Building Bazley's bound for ¹A₁, ³T₂ and ¹T₂ in HeH₄⁴⁺ (centred tetrahedron, R = 1 bohr)

Two electrons move in the continuum around fixed nuclei: H(1), H(2), H(3) and H(4) form a regular tetrahedron, at a distance R from He at its centre, where R = 1. In atomic units Ĥ = h₁ + h₂ + 1/r₁₂, with h = −∇²/2 − 2/r_He − 1/r_H(1) − 1/r_H(2) − 1/r_H(3) − 1/r_H(4). Energies omit the nuclear repulsion, 4·2/1 + 6·1/1.633 ≈ 11.674. The point group is Td, with He at (0, 0, 0) and H(1) at (0.58, 0.58, 0.58) and the others placed by symmetry. In each of the sectors ¹A₁ (totally symmetric), ³T₂ (transforming like z) and ¹T₂, the levels are E₀ ≤ E₁ ≤ …, with each multiplet counted once. Which configurations carry the lower bound on E₀?

Bounds are rounded outwards (lower ones down, upper ones up). Gaps and percentages come from the printed numbers.

The states of h below −0.83 are counted by the eigenvalues above 1 of its Birman–Schwinger kernel. Expanding that in 1925 Sturmians, with a bound on the rest, shows that eigenvalue number 31 is at most 0.943, so there are only 30: 5×a₁ + 6×t₂ + 2×e + t₁. Gaussian orbitals |i⟩ approximate those, and 2×t₂ + 3×a₁ + e more, marked °, allow for correlation. Bounds on their residuals prove h ≥ Σ eᵢ|i⟩⟨i| − 0.83(1 − P), where P projects on all 41. These are the main ones used below, with their radius about the centre of charge, their mean inverse distance from each kind of centre (which shows where they sit) and their e:

orbital | √⟨r²⟩ | ⟨1/r_He⟩ | ⟨1/r_H(1)⟩ | e
1a₁ | 0.740 | 2.18 | 0.99 | −5.884
1t₂ | 1.30 | 0.97 | 0.88 | −3.387
2a₁ | 1.73 | 1.08 | 0.68 | −2.687
2t₂ | 1.96 | 0.62 | 0.62 | −1.965
3t₂ | 2.8 | 0.50 | 0.45 | −1.624
3a₁ | 3.3 | 0.54 | 0.41 | −1.433
6t₂ | 4.8 | 0.31 | 0.28 | −0.960
7t₂° | 2.5 | 0.80 | 0.79 | −0.466
8t₂° | 2.3 | 1.26 | 0.76 | −0.128

Without repulsion a configuration has its bare energy, the sum of its e. A state with an electron outside P is only known to lie above −5.884 − 0.83 = −6.714, a ceiling on every bound from these orbitals. Bazley's projection restores part of the repulsion: by Cauchy–Schwarz, 1/r₁₂ is at least the operator that is (Q r₁₂ Q)⁻¹ on a set Q of configurations and 0 elsewhere, so that replacement lowers every level. A bound is set either by an eigenvalue of the matrix inside Q or by something left outside. Q starts from the lowest configuration. Each later step adds the lowest one outside if that holds the bound down, and otherwise the one that gains most at that step. The first few give a certificate: with their bare energies D on a diagonal and a rounded matrix M ≥ Q r₁₂ Q, completing squares in D + M⁻¹ − x leaves as many negative ones as there are eigenvalues below x. That is done with the exact M⁻¹ and shown rounded, without terms under 0.0005, and rounding M and x can leave it a little below the table's row for the same configurations. The conclusions use each table's last row, and not these short certificates.

¹A₁ has 8·9/2 (a₁⊗a₁) + 8·9/2 (t₂⊗t₂) + 3·4/2 (e⊗e) + 1·2/2 (t₁⊗t₁) = 79 configurations. From above, 64 correlated Gaussians give −10.4735, which leaves 1.2945 to recover from bare (1a₁)².

added to Q | its bare energy | bound set by | E₀ ≥ | recovered
(1a₁)² | −5.884 − 5.884 = −11.768 | Q's matrix | −10.712 | 81.6%
1a₁ 2a₁ | −5.884 − 2.687 = −8.571 | Q's matrix | −10.660 | 85.6%
(1t₂)² | −3.387 − 3.387 = −6.774 | Q's matrix | −10.640 | 87.1%
1a₁ 3a₁ | −5.884 − 1.433 = −7.317 | Q's matrix | −10.631 | 87.8%
1t₂ 8t₂° | −3.387 − 0.128 = −3.515 | Q's matrix | −10.621 | 88.6%
1t₂ 3t₂ | −3.387 − 1.624 = −5.011 | Q's matrix | −10.610 | 89.5%
1t₂ 6t₂ | −3.387 − 0.960 = −4.347 | Q's matrix | −10.600 | 90.2%
all 79 |  | Q's matrix | −10.533 | 95.4%

For the first three, with x = −10.642:

rows of M | rows of M⁻¹, to four decimals | diagonal of D + M⁻¹ − x
0.948  −0.313  0.216 | 1.1435  0.1879  −0.1170 | 0.0175
−0.313  1.698  −0.333 | 0.1879  0.6452  0.1105 | 2.7162
0.216  −0.333  1.577 | −0.1170  0.1105  0.6735 | 4.5415

The quadratic form is about 4.541(v₃ − 0.026v₁ + 0.024v₂)² + 2.714(v₂ + 0.070v₁)² + 0.0011v₁². Outside Q nothing is below 1a₁ 3a₁ at −7.317, so E₀ ≥ −10.642, against the table's −10.640.

³T₂ has 8·8 (a₁⊗t₂) + 8·7/2 (t₂⊗t₂) + 8·3 (t₂⊗e) + 8·1 (t₂⊗t₁) + 3·1 (e⊗t₁) = 127 configurations. From above, 128 correlated Gaussians give −8.5268, which leaves 0.7442 to recover from bare 1a₁ 1t₂.

added to Q | its bare energy | bound set by | E₀ ≥ | recovered
1a₁ 1t₂ | −5.884 − 3.387 = −9.271 | Q's matrix | −8.607 | 89.2%
1t₂ 2a₁ | −3.387 − 2.687 = −6.074 | Q's matrix | −8.592 | 91.2%
1a₁ 3t₂ | −5.884 − 1.624 = −7.508 | Q's matrix | −8.582 | 92.6%
1a₁ 8t₂° | −5.884 − 0.128 = −6.012 | Q's matrix | −8.576 | 93.4%
1a₁ 6t₂ | −5.884 − 0.960 = −6.844 | Q's matrix | −8.570 | 94.2%
1t₂ 2t₂ | −3.387 − 1.965 = −5.352 | Q's matrix | −8.567 | 94.6%
2a₁ 3t₂ | −2.687 − 1.624 = −4.311 | Q's matrix | −8.565 | 94.9%
all 127 |  | Q's matrix | −8.538 | 98.5%

For the first three, with x = −8.583:

rows of M | rows of M⁻¹, to four decimals | diagonal of D + M⁻¹ − x
1.507  −0.291  −0.299 | 0.6957  0.0902  0.0740 | 0.0077
−0.291  2.176  0.084 | 0.0902  0.4718  −0.0047 | 2.9808
−0.299  0.084  2.707 | 0.0740  −0.0047  0.3777 | 1.4527

The quadratic form is about 2.981(v₂ + 0.030v₁ − 0.002v₃)² + 1.453(v₃ + 0.051v₁)² + 0.0012v₁². Outside Q nothing is below 1a₁ 2t₂ at −7.849, so E₀ ≥ −8.583, against the table's −8.582.

¹T₂ has 8·8 (a₁⊗t₂) + 8·9/2 (t₂⊗t₂) + 8·3 (t₂⊗e) + 8·1 (t₂⊗t₁) + 3·1 (e⊗t₁) + 1·2/2 (t₁⊗t₁) = 136 configurations. From above, 128 correlated Gaussians give −8.3304, which leaves 0.9406 to recover from bare 1a₁ 1t₂.

added to Q | its bare energy | bound set by | E₀ ≥ | recovered
1a₁ 1t₂ | −5.884 − 3.387 = −9.271 | Q's matrix | −8.476 | 84.5%
1a₁ 3t₂ | −5.884 − 1.624 = −7.508 | Q's matrix | −8.452 | 87.1%
1a₁ 8t₂° | −5.884 − 0.128 = −6.012 | Q's matrix | −8.432 | 89.2%
1a₁ 6t₂ | −5.884 − 0.960 = −6.844 | Q's matrix | −8.414 | 91.1%
1t₂ 2t₂ | −3.387 − 1.965 = −5.352 | Q's matrix | −8.406 | 92.0%
(1t₂)² | −3.387 − 3.387 = −6.774 | Q's matrix | −8.401 | 92.5%
1t₂ 7t₂° | −3.387 − 0.466 = −3.853 | Q's matrix | −8.397 | 92.9%
all 136 |  | Q's matrix | −8.367 | 96.1%

For the first three, with x = −8.434:

rows of M | rows of M⁻¹, to four decimals | diagonal of D + M⁻¹ − x
1.258  −0.369  −0.210 | 0.8571  0.1375  0.1309 | 0.0201
−0.369  2.683  −0.402 | 0.1375  0.4077  0.1073 | 1.3337
−0.210  −0.402  1.797 | 0.1309  0.1073  0.5958 | 3.0178

The quadratic form is about 3.018(v₃ + 0.043v₁ + 0.036v₂)² + 1.330(v₂ + 0.100v₁)² + 0.0011v₁². Outside Q nothing is below 1a₁ 2t₂ at −7.849, so E₀ ≥ −8.434, against the table's −8.432.

Taking out of the full Q every configuration with an orbital of one symmetry lowers the bounds by:

orbitals | ¹A₁ | ³T₂ | ¹T₂
a₁ | 1.235 (to bare (1a₁)²) | 0.733 (to bare 1a₁ 1t₂) | 0.904 (to bare 1a₁ 1t₂)
t₂ | 0.066 | 0.733 (to bare 1a₁ 1t₂) | 0.904 (to bare 1a₁ 1t₂)
e | 0.002 | 0.006 | 0.015
t₁ | under 0.001 | under 0.001 | under 0.001

The full bounds took 40 s. In the vector that attains each (uncertified), the slack comes from the projected repulsion and from replacing h by e. Those two parts reach from the unrounded bound up to that vector's own true energy, and so need not add up to the gap to the Gaussians' upper bound. That gap is also given relative to the ionization energy (the ion's ground energy, from a separate trial function, less this level's upper bound: −5.883 + 10.473 = 4.590 for ¹A₁, −5.883 + 8.526 = 2.643 for ³T₂, −5.883 + 8.330 = 2.447 for ¹T₂).

sector | leading weights | true − projected repulsion | ⟨h₁ + h₂⟩ − bare | gap
¹A₁ | (1a₁)² 0.982, 1a₁ 2a₁ 0.012, (1t₂)² 0.0017 | 1.2316 − 1.1670 = 0.0646 | 0.0029 | 0.0595 (1.3%)
³T₂ | 1a₁ 1t₂ 0.990, 1a₁ 3t₂ 0.0054, 1t₂ 2a₁ 0.0015 | 0.7183 − 0.7100 = 0.0083 | 0.0032 | 0.0112 (0.42%)
¹T₂ | 1a₁ 1t₂ 0.973, 1a₁ 3t₂ 0.018, 1a₁ 8t₂° 0.0032 | 0.8820 − 0.8453 = 0.0367 | 0.0065 | 0.0366 (1.5%)